The transverse-field Ising model on a three-armed dendrimer, at Γ = 4

With Pauli matrices on 10 sites, H = C − Γ Σ Xᵢ and C = Σ J ZᵢZⱼ over 9 bonds:
J = 1 on 1–2, 1–3, 1–4, 2–5, 2–6, 3–7, 3–8, 4–9, 4–10
Bound the lowest energy E₀.

Bounds are rounded outwards (lower ones down, upper ones up), and the values g(b) are rounded down before they are summed. Errors come from the printed bounds.

C is least, −9, in 2 configurations, such as {2,3,4} down. So −9 − 10×4 = −49 ≤ E₀ ≤ −40, the energy with every X = 1. Give each site half of its bonds' energy, of size at most ½Σ|J|. Xᵢ anticommutes with that, so E₀ ≥ −6×√(4² + 0.5²) − 4×√(4² + 1.5²) ≥ −41.275.

No off-diagonal element is positive, so E₀ ≥ min Hψ/ψ over configurations, for any ψ > 0 (Barta). Take ψ = r^(C/2) with r = 0.884. If flipping site i raises C by 2bᵢ, then Hψ/ψ = Σ g(bᵢ) with g(b) = −b/2 − 4×0.884ᵇ, which is at least −4.264 at b = 3, −4.036 at 1, −4.025 at −1, −4.291 at −3. The worst configuration at each value of C:
C | configurations | down spins of the worst | Hψ/ψ
−9 | 2 | {2,3,4} | 4g(3) + 6g(1) ≥ −41.272
−7 | 18 | {2,3,4,5} | 3g(3) + 6g(1) + g(−1) ≥ −41.033
−5 | 72 | {2…6} | 3g(3) + 4g(1) + 3g(−1) ≥ −41.011
−3 | 168 | {2,3} | 2g(3) + 5g(1) + 2g(−1) + g(−3) ≥ −41.049
−1 | 252 | {2,3,5} | g(3) + 5g(1) + 3g(−1) + g(−3) ≥ −40.81
1 | 252 | {1…6} | 6g(1) + 2g(−1) + 2g(−3) ≥ −40.848
3 | 168 | {2} | g(3) + 2g(1) + 5g(−1) + 2g(−3) ≥ −41.043
5 | 72 | {5,6} | 3g(1) + 4g(−1) + 3g(−3) ≥ −41.081
7 | 18 | {5} | g(1) + 6g(−1) + 3g(−3) ≥ −41.059
9 | 2 | {} | 6g(−1) + 4g(−3) ≥ −41.314
So Barta's bound is E₀ ≥ −41.314.

The eigenvector certifies −40.56623 ≤ E₀ ≤ −40.56622. It has mean X ≈ 0.99, and weight ≈ 0.0062 on the 2 minima of C. Optimized Barta and Rayleigh bounds, with sizes counted after symmetry, and errors from that upper end relative to the 0.56622 that it gains below −40:
  log ψ ∝ C (1 parameter): −41.284 (127%) and −40.5632 (0.53%)
  a weight per bond (2 parameters): −41.246 (120%) and −40.5632 (0.53%)
  + ZᵢZⱼ at distance 2 (5 parameters): −40.641 (13%) and −40.56617 (<0.01%)
  + all ZᵢZⱼ (7 parameters): −40.595 (5.1%) and −40.56621 (<0.01%)
  + any function of each bᵢ (9 parameters): −40.5710 (0.84%) and −40.56622 (<0.01%)
Minimizing ⟨H⟩ subject only to ⟨O†O⟩ ≥ 0 needs no enumeration. It gives −40.5724 (1.1%; 24 moments) with O spanned by 1 and single Paulis, −40.5724 (1.1%; 33 moments) with bond ZZ too and −40.56626 (<0.01%; 98 moments, 0.1 s) with all bond strings.

The two simple lower bounds at other fields, each retuned:
Γ | anticommutation ≥ | r | Barta ≥ | E₀ ≤
0.25 | −9.44 | 0.41 | −9.69 | −9.22
1 | −13.92 | 0.659 | −14.10 | −12.52
3 | −31.67 | 0.8504 | −31.69 | −30.75
10 | −100.53 | 0.9514 | −100.54 | −100.22